⁴⁹Ca in the f7/2–p3/2–p1/2–f5/2 shell model with a surface delta force

⁴⁹Ca is modelled as nine neutrons outside an inert ⁴⁰Ca core, in the finite basis of the orbits 0f7/2, 1p3/2, 1p1/2 and 0f5/2 at ε = 0, 2.1, 4 and 6.5 MeV. They interact only through the surface delta force −4πA δ(Ω₁₂), with all radial integrals set to 1 and A = 0.5 MeV. Bound the ground-state energy E, the lowest of 15,666 levels.

After allowing for any numerical error, bounds are rounded outwards (lower ones down, upper ones up). Gaps come from the printed numbers, and each set of other percentages is rounded to sum to 100%, counting any unlisted rest.

Some diagonal elements of the interaction V, in MeV:
f7/2–f7/2, J = 0, 2, 4, 6: −2.00, −0.48, −0.23, −0.12
f7/2–p3/2, J = 2…5: −1.03, 0, −0.32, 0
f7/2–p1/2, J = 3, 4: 0, −0.44
p3/2–p3/2, J = 0, 2: −1.00, −0.20
p3/2–p1/2, J = 1, 2: 0, −0.40
p1/2–p1/2, J = 0: −0.50
Between J = 0 pairs in f7/2, p3/2, p1/2, f5/2, V ≈ [−2.00, −1.41, −1.00, −1.73; −1.41, −1.00, −0.71, −1.22; −1.00, −0.71, −0.50, −0.87; −1.73, −1.22, −0.87, −1.50].

Average over all determinants of (f7/2)⁸ (p3/2)¹. Pair counts times means of the unrounded V are 28·(−0.2857) for f7/2–f7/2 and 8·(−0.2500) for f7/2–p3/2. With Σε = 2.1, this centroid gives E ≤ −7.89.

H is the sum over 36 pairs of V + (ε₁ + ε₂)/8, whose lowest eigenvalues are at least −4.396 (J = 0), −2.726 (J = 2), −1.376 (J = 4) and −0.310 (J = 6). So E ≥ 36·(−4.396) ≥ −158.26. By Sasaki's bound one pair state holds at most (9 − 1)/2 = 4 pairs, so filling the multiplets gives E ≥ 4·(−4.396) + 20·(−2.726) + 12·(−1.376) ≥ −88.62.

Minimizing ⟨H⟩ over two-body density matrices that obey necessary conditions gives a lower bound. Coupled to good angular momentum, the matrix has 94 entries. D, Q and G require ⟨O†O⟩ ≥ 0 for O = aa, a†a† and a†a, and T1 and T2 require ⟨O†O + OO†⟩ ≥ 0 for a†a†a† and a†a†a, in blocks labelled by the rank of O. Where a row's optimum clearly violates a block not yet imposed, one is named.
conditions | blocks, largest size | E ≥ | gap | violated eigenvalue | time
D | 7, 8 | −158.25 | 8642% | G(1): −4.0 | 30 ms
DQ | 14, 8 | −157.49 | 8598% | G(1): −3.5 | 70 ms
DG | 15, 13 | −11.26 | 96% | Q(0): −0.29 | 0.1 s
DQG | 22, 13 | −11.07 | 85% | T1(5/2): −0.047 | 0.1 s
+T1 | 31, 28 | −10.91 | 76% | T2(5/2): −0.015 | 0.3 s
+T2 | 41, 89 | −10.64 | 60% | – | 3 s
From above, Hartree–Fock (0.2 s) gives −7.98 and diagonalization (15,666 states, 1 s) gives −9.61. So −10.64 ≤ E ≤ −9.61 MeV, with the lower bound from the +T2 row, whose own certificate isn't printed. Gaps to that upper bound are shares of 1.72 MeV, the trial state's gain below the centroid.

In the trial state, the DQG certificate's squares make up its gap of 1.46 MeV (G 88%, D 9%, Q 3%). Of its 8 G blocks, these matter most. Listed, from unrounded values, are the lowest eigenvalue at the DQ optimum, the MeV lost if the block is dropped, its squares' value in the trial state, and the main transitions in its leading square.
block | eigenvalue | loss | value | transitions
(1) | −3.50 | 5.9 | 0.37 | 29% f5/2→f7/2, 26% f7/2→f7/2, 19% f5/2→f5/2
(3) | −3.50 | 2.8 | 0.46 | 23% f7/2→f7/2, 19% p3/2→f7/2, 15% f5/2→p1/2
(2) | −3.50 | 0.33 | 0.22 | 31% f5/2→f7/2, 18% f5/2→p3/2, 18% p3/2→f7/2
(4) | −3.50 | 0.23 | 0.13 | 37% f5/2→f7/2, 33% f5/2→p3/2, 20% p1/2→f7/2
(5) | −3.50 | 0.055 | 0.08 | 50% f7/2→f7/2, 37% p3/2→f7/2, 9% f5/2→f5/2

The orbits' occupations (uncertified), and the number of pairs in the fullest J = 0 state, with I the total spin:
optimum | f7/2 | p3/2 | p1/2 | f5/2 | pairs | ⟨I²⟩
DQ | 4.00 | 2.00 | 0.89 | 2.11 | 36.00 | −627.4
DQG | 7.29 | 1.36 | 0.14 | 0.21 | 1.49 | 0.03
+T1 | 7.17 | 1.47 | 0.16 | 0.20 | 1.60 | 0.01
+T2 | 7.19 | 1.48 | 0.15 | 0.18 | 1.60 | 0.5
Hartree–Fock | 7.97 | 1.03 | 0.003 | <0.001 | 0.99 | 4.0
diagonalization | 7.51 | 1.26 | 0.11 | 0.12 | 1.13 | 3.8
The +T2 optimum is still no state, as an odd number of nucleons has ⟨I²⟩ ≥ 3/4.

With ⟨H⟩ ≤ −9.61 added, the last rung proves that the lowest state has, on average, 6.04 to 7.87 nucleons in f7/2, 0.64 to 2.54 in p3/2, 0.00 to 0.81 in p1/2 and 0.00 to 0.69 in f5/2. So f7/2 holds at least 0.13 fewer than the 8 of simple filling.